Moment hierarchy for the spin-1/2 XXZ model on the trillium lattice, Δ = 0.5

Spins 1/2 with Pauli matrices X, Y, Z sit on the infinite trillium lattice (a chiral cubic net with three triangles at each site). Its 3D cell has four sites (A1 to A4), and A2(0,0,−1) is A2 shifted by (0,0,−1) cells. Each cell's twelve bonds are equivalent, with J = 1: A1–A2, A1–A2(0,0,−1), A1–A3, A1–A3(0,1,0), A1–A4, A1–A4(1,0,0), A2–A3, A2–A3(1,0,0), A2–A4(1,0,1), A2–A4(1,−1,1), A3–A4(0,−1,0), A3–A4(0,−1,1).
H = Σ J (XᵢXⱼ + YᵢYⱼ + Δ ZᵢZⱼ) counts each bond once, with Δ = 0.5. Bound the ground-state energy per site, e.

Bounds and proved ranges are rounded outwards (lower ends down, upper ends up). Gaps and percentages come from the printed numbers.

Let t be the mean of ⟨XX + YY⟩ over the bonds and z that of ⟨ZZ⟩ over the bonds. Then e = 3t + 1.5 z. Averaged over spin rotations about z, a bond has ⟨XX⟩ = ⟨YY⟩ = t/2. Squares give a first bound. Products are symmetrized, so that anticommuting strings cancel, and a string outside H is bounded by ±1.
Call A1 site 0 and A2, A3, A4, A2(0,0,−1), A3(0,1,0), A4(1,0,0) sites 1 to 6, with T₁ = X₀X₁+X₀X₂+X₀X₃+X₀X₄+X₀X₅+X₀X₆+Y₀Y₁+Y₀Y₂+Y₀Y₃+Y₀Y₄+Y₀Y₅+Y₀Y₆ and T₂ = Z₀Z₁+Z₀Z₂+Z₀Z₃+Z₀Z₄+Z₀Z₅+Z₀Z₆. For V = 8.72 + T₁ + 0.59 T₂,
  0 ≤ V² = 76.0384 + 17.44 T₁ + 10.2896 T₂ + T₁² + 1.18 T₁T₂ + 0.3481 T₂².
On average T₁ = 6t, T₂ = 6z, T₁² ≤ 60 + 6t − 12z, T₁T₂ = −6t and T₂² ≤ 30 + 6z, so 103.56 t + 51.8262 z ≥ −146.4814.
Multiplying by 0.02897 gives e ≥ −4.24357 + R, with the remainder R = −0.00014 t − 0.00141 z (rounded away from zero). Since t ≤ 2 and z ≤ 1, R ≥ −0.00169. So e ≥ −4.2453.

Any state bounds e from above. These repeat a unit along the given cell vectors, perhaps with commuting or disjoint gates on top, so that interval arithmetic can evaluate them on the infinite lattice.
optimized unit | repeated by | e ≤
twelve unentangled spins | (1,0,0) (0,1,0) (0,0,3) | −1.5 + 10⁻⁶
twelve spins with 36 commuting gates exp(−iθSᶻSᶻ), one a bond, in local axes | (1,0,0) (0,1,0) (0,0,3) | −1.7714
one 12-site cluster | (1,0,0) (0,1,0) (0,0,3) | −1.6365
one 12-site cluster joined by three 4-site gates | (1,0,0) (0,1,0) (0,0,3) | −1.7473

The matrix ⟨P†Q⟩ over any list of operators is positive semidefinite in every state. A ground state averaged over symmetries keeps its energy, so entries can be equated under translations and 24 point operations, and many vanish or coincide by spin symmetries and time reversal. Optimizing over the remaining entries, or moments, is a semidefinite program, whose dual certificate is verified in interval arithmetic. The list is centred on A1, with 1 included, and reach is the sum of an operator's sites' distances from the centre, in bonds. For example, with A1, A2, A3, A4 as sites 0 to 3, the matrix's real part includes
P \ Q | X₀ | X₁ | X₂ | iZ₀Y₂ | iZ₀Y₃
X₀ | 1 | (1/2)t | (1/2)t | (1/2)t | (1/2)t
X₁ | (1/2)t | 1 | (1/2)t | 0 | 0
X₂ | (1/2)t | (1/2)t | 1 | −z | 0
iZ₀Y₂ | (1/2)t | 0 | −z | 1 | ⟨Y₂Y₃⟩
iZ₀Y₃ | (1/2)t | 0 | 0 | ⟨Y₂Y₃⟩ | 1

rung | operators added (how many) | moments | e ≥ | relative gap to −1.7714 | uncertified t, z | seconds
1 | X, Y, Z to reach 1 (21); H's own bond strings to reach 1 (18) | 8 | −2.5529 | 44% | −0.72, −0.25 | <0.1
2 | X, Y, Z to reach 2 (93); H's own bond strings to reach 2 (27) | 54 | −2.5001 | 41% | −0.67, −0.33 | <0.1
3 | other Pauli strings on bonds to reach 3 (198) | 312 | −2.3089 | 30% | −0.63, −0.27 | 0.1
4 | products of spins two steps apart to reach 2 (324) | 1180 | −2.2698 | 28% | −0.63, −0.26 | 0.9
5 | three-spin products to reach 2 (405) | 1180 | −2.1686 | 22% | −0.59, −0.26 | 2
6 | X, Y, Z to reach 3 (237); H's own bond strings to reach 3 (99); three-spin products to reach 3 (1053) | 3350 | −2.1150 | 19% | −0.58, −0.25 | 20
Three-spin products live on connected triples.

Starting from rung 5's −2.1686, each group of operators is either dropped or extended by one shell, and the extensions' gains were used to choose rung 6:
operators | e ≥ if dropped | next reach (how many) | moments | e ≥ if extended
X, Y, Z | −2.2110 | 3 (237) | 2182 | −2.1658
H's own bond strings | −2.1686 | 3 (99) | 1622 | −2.1681
other Pauli strings on bonds | −2.2224 | 4 (360) | 1886 | −2.1671
products of spins two steps apart | −2.1845 | not run | – | –
three-spin products | −2.2698 | 3 (1053) | 1622 | −2.1162
Dropping three-spin products costs most, 0.1012 or 25% of that rung's gap. Of the extensions that were run, that of three-spin products gains most, 0.0524 or 13% of that rung's gap.

Rung 6 raises the −4.2453 worked out above to −2.1150, with a separate certificate that isn't printed. So −2.1150 ≤ e ≤ −1.7714, which is 0.2714 to 0.6150 below the unentangled state's −1.5. Diagonalizing 16 sites with periods (1,0,1) (1,0,−1) (0,2,0) gives an uncertified −1.9673. Minimizing and maximizing a mean under rung 5 and e ≤ −1.7714 bounds it too.
symmetry-averaged mean | rung 6, uncertified | best trial state | proved range
t | −0.582 | −0.515 | −0.601 to −0.423
z | −0.245 | −0.151 | −0.334 to −0.090
XX on A1–A2(−1,0,0) (2 steps) | 0.021 | not run | −0.145 to 0.196
XX on A1–A1(1,0,0) (2 steps) | 0.157 | not run | −0.272 to 0.520
XX on A1–A2(1,0,0) (3 steps) | −0.201 | not run | −0.503 to 0.282
XX on A1–A1(1,1,0) (3 steps) | 0.091 | not run | −0.561 to 0.690
XX on A1–A2(−1,0,1) (4 steps) | 0.120 | not run | not run

At other values of Δ, rung 5 and a state with commuting gates, its repeating unit and angles chosen afresh for each row, give these bounds, beside the rung's uncertified means:
Δ | e ≥ | e ≤ | relative gap | t | z | XX on A1–A2(−1,0,0)
−0.1 | −1.7345 | −1.5532 | 12% | −0.60 | −0.22 | 0.03
0.1 | −1.8705 | −1.5447 | 21% | −0.60 | −0.23 | 0.04
0.3 | −2.0157 | −1.6858 | 20% | −0.60 | −0.25 | 0.04
0.7 | −2.3287 | −1.8658 | 25% | −0.59 | −0.27 | 0.04
0.9 | −2.4952 | −1.9672 | 27% | −0.58 | −0.28 | 0.04
1.3 | −2.8435 | −2.2484 | 26% | −0.56 | −0.30 | 0.03